Testing whether energies add for a hindered plane rotor

(a) A plane rotor has H = −d²/dθ² + V with V = −cos 2θ − (1/2) cos 4θ, on 2π-periodic functions and in units of its rotational constant. E₀ is its lowest energy. The ground state has no node, so work among states even in θ. With c = cos θ ∈ [−1, 1], V = −4c⁴ + 2c² + 1/2. Let e₁ and e₂ be the corresponding energies with V replaced by V₁ = −4c⁴ and by V₂ = 2c² + 1/2. Prove or refute the claim E₀ ≥ e₁ + e₂.
(b) As in (a), with V = −cos 2θ − 2 cos 4θ (which becomes −16c⁴ + 14c² − 1), V₁ = −16c⁴ and V₂ = 14c² − 1.
(c) As in (a), with V = −cos 2θ − 9 cos 4θ (which becomes −72c⁴ + 70c² − 8), V₁ = −72c⁴ and V₂ = 70c² − 8.

Bounds are rounded outwards (lower ones down, upper ones up). Percentages and bounds on e₁ + e₂ come from the rounded numbers as printed.

(a) Adding the two Hamiltonians counts the kinetic energy twice, so the claim is not automatic. For real W(θ), integrating ‖ψ′ + Wψ‖² by parts gives H = A†A + U, with A = d/dθ + W and U = V + W′ − W². As A†A ≥ 0, H ≥ inf U, and a number lies under U if the difference can be written with no negative term.

For V₁. Take ψ = 1 + 2c², so that ψ′ = −4c sin θ. Averaging over the normalized measure, ⟨cⁿ⁺²⟩/⟨cⁿ⟩ = (n + 1)/(n + 2) and odd moments vanish, so ⟨c²⟩ = 1/2, ⟨c⁴⟩ = 3/8, ⟨c⁶⟩ = 5/16 and ⟨c⁸⟩ = 35/128. Then
  norm = ⟨4c⁴ + 4c² + 1⟩ = 3/2 + 2 + 1 = 9/2
  kinetic = ⟨−16c⁴ + 16c²⟩ = −6 + 8 = 2
  potential = ⟨−16c⁸ − 16c⁶ − 4c⁴⟩ = −35/8 − 5 − 3/2 = −87/8
and e₁ ≤ (2 − 87/8)/(9/2) = −71/36 < −1.97.

For V₂. Take ψ = 1 − c²/3, so that ψ′ = (2c/3) sin θ. Averaging over the normalized measure, ⟨cⁿ⁺²⟩/⟨cⁿ⟩ = (n + 1)/(n + 2) and odd moments vanish, so ⟨c²⟩ = 1/2, ⟨c⁴⟩ = 3/8 and ⟨c⁶⟩ = 5/16. Then
  norm = ⟨c⁴/9 − 2c²/3 + 1⟩ = 1/24 − 1/3 + 1 = 17/24
  kinetic = ⟨−4c⁴/9 + 4c²/9⟩ = −1/6 + 2/9 = 1/18
  potential = ⟨2c⁶/9 − 23c⁴/18 + 5c²/3 + 1/2⟩ = 5/72 − 23/48 + 5/6 + 1/2 = 133/144
and e₂ ≤ (1/18 + 133/144)/(17/24) = 47/34 < 1.39.

For V. With W = ac³ sin θ, U = a²c⁸ − a²c⁶ + (4a − 4)c⁴ + (2 − 3a)c² + 1/2, and inf U is largest near a = 1.20. For W = (4c³/3) sin θ,
  W′ = 16c⁴/3 − 4c² and W² = 16c⁶/9 − 16c⁸/9
  U = 16c⁸/9 − 16c⁶/9 + 4c⁴/3 − 2c² + 1/2
  U + 7/16 = 16c⁸/9 − 16c⁶/9 + 4c⁴/3 − 2c² + 15/16 = (c² − 3/4)²(16c⁴/9 + 8c²/9 + 5/3) ≥ 0
so E₀ ≥ −7/16 > −0.44.

So e₁ + e₂ ≤ −0.58 < −0.44 ≤ E₀, and the claim is true here. Numerically (uncertified) e₁ ≈ −2.000, e₂ ≈ 1.378 and E₀ ≈ −0.141, so the sum is off by 35% of the zero-point energy (1.36).

(b) For V₁. Take ψ = 1 + 58c², so that ψ′ = −116c sin θ. Averaging over the normalized measure, ⟨cⁿ⁺²⟩/⟨cⁿ⟩ = (n + 1)/(n + 2) and odd moments vanish, so ⟨c²⟩ = 1/2, ⟨c⁴⟩ = 3/8, ⟨c⁶⟩ = 5/16 and ⟨c⁸⟩ = 35/128. Then
  norm = ⟨3364c⁴ + 116c² + 1⟩ = 2523/2 + 58 + 1 = 2641/2
  kinetic = ⟨−13456c⁴ + 13456c²⟩ = −5046 + 6728 = 1682
  potential = ⟨−53824c⁸ − 1856c⁶ − 16c⁴⟩ = −29435/2 − 580 − 6 = −30607/2
and e₁ ≤ (1682 − 30607/2)/(2641/2) = −27243/2641 < −10.31.

For V₂. Take ψ = 1 − c², so that ψ′ = 2c sin θ. Averaging over the normalized measure, ⟨cⁿ⁺²⟩/⟨cⁿ⟩ = (n + 1)/(n + 2) and odd moments vanish, so ⟨c²⟩ = 1/2, ⟨c⁴⟩ = 3/8 and ⟨c⁶⟩ = 5/16. Then
  norm = ⟨c⁴ − 2c² + 1⟩ = 3/8 − 1 + 1 = 3/8
  kinetic = ⟨−4c⁴ + 4c²⟩ = −3/2 + 2 = 1/2
  potential = ⟨14c⁶ − 29c⁴ + 16c² − 1⟩ = 35/8 − 87/8 + 8 − 1 = 1/2
and e₂ ≤ (1/2 + 1/2)/(3/8) = 8/3 < 2.67.

For V. With W = ac³ sin θ, U = a²c⁸ − a²c⁶ + (4a − 16)c⁴ + (14 − 3a)c² − 1, and inf U is largest near a = 2.00. For W = 3c³ sin θ,
  W′ = 12c⁴ − 9c² and W² = 9c⁶ − 9c⁸
  U = 9c⁸ − 9c⁶ − 4c⁴ + 5c² − 1
  U + 1 = 9c⁸ − 9c⁶ − 4c⁴ + 5c² = c²(c² − 3/4)²(9c² + 9/2) + c²(79/32 − 37c²/16) ≥ 0
so E₀ ≥ −1.

So e₁ + e₂ ≤ −7.64 < −1.00 ≤ E₀, and the claim is true here. Numerically (uncertified) e₁ ≈ −11.013, e₂ ≈ 2.454 and E₀ ≈ −0.297, so the sum is off by 306% of the zero-point energy (2.70).

(c) For V₁. Take ψ = 1 − 16c² + 32c⁴, so that ψ′ = (32c − 128c³) sin θ. Averaging over the normalized measure, ⟨cⁿ⁺²⟩/⟨cⁿ⟩ = (n + 1)/(n + 2) and odd moments vanish, so ⟨c²⟩ = 1/2, ⟨c⁴⟩ = 3/8, ⟨c⁶⟩ = 5/16, ⟨c⁸⟩ = 35/128, ⟨c¹⁰⟩ = 63/256 and ⟨c¹²⟩ = 231/1024. Then
  norm = ⟨1024c⁸ − 1024c⁶ + 320c⁴ − 32c² + 1⟩ = 280 − 320 + 120 − 16 + 1 = 65
  kinetic = ⟨−16384c⁸ + 24576c⁶ − 9216c⁴ + 1024c²⟩ = −4480 + 7680 − 3456 + 512 = 256
  potential = ⟨−73728c¹² + 73728c¹⁰ − 23040c⁸ + 2304c⁶ − 72c⁴⟩ = −16632 + 18144 − 6300 + 720 − 27 = −4095
and e₁ ≤ (256 − 4095)/65 = −3839/65 < −59.06.

For V₂. Take ψ = 1 − c², so that ψ′ = 2c sin θ. Averaging over the normalized measure, ⟨cⁿ⁺²⟩/⟨cⁿ⟩ = (n + 1)/(n + 2) and odd moments vanish, so ⟨c²⟩ = 1/2, ⟨c⁴⟩ = 3/8 and ⟨c⁶⟩ = 5/16. Then
  norm = ⟨c⁴ − 2c² + 1⟩ = 3/8 − 1 + 1 = 3/8
  kinetic = ⟨−4c⁴ + 4c²⟩ = −3/2 + 2 = 1/2
  potential = ⟨70c⁶ − 148c⁴ + 86c² − 8⟩ = 175/8 − 111/2 + 43 − 8 = 11/8
and e₂ ≤ (1/2 + 11/8)/(3/8) = 5.

For V. With W = ac³ sin θ, U = a²c⁸ − a²c⁶ + (4a − 72)c⁴ + (70 − 3a)c² − 8, and inf U is largest near a = 2.00. For W = 3c³ sin θ,
  W′ = 12c⁴ − 9c² and W² = 9c⁶ − 9c⁸
  U = 9c⁸ − 9c⁶ − 60c⁴ + 61c² − 8
  U + 8 = 9c⁸ − 9c⁶ − 60c⁴ + 61c² = c²(1 − c²)[(1 − c²)(9c² + 9) + 51] + c² ≥ 0
so E₀ ≥ −8.

So e₁ + e₂ ≤ −54.06 < −8.00 ≤ E₀, and the claim is true here. Numerically (uncertified) e₁ ≈ −60.643, e₂ ≈ 0.108 and E₀ ≈ −2.695, so the sum is off by 792% of the zero-point energy (7.30).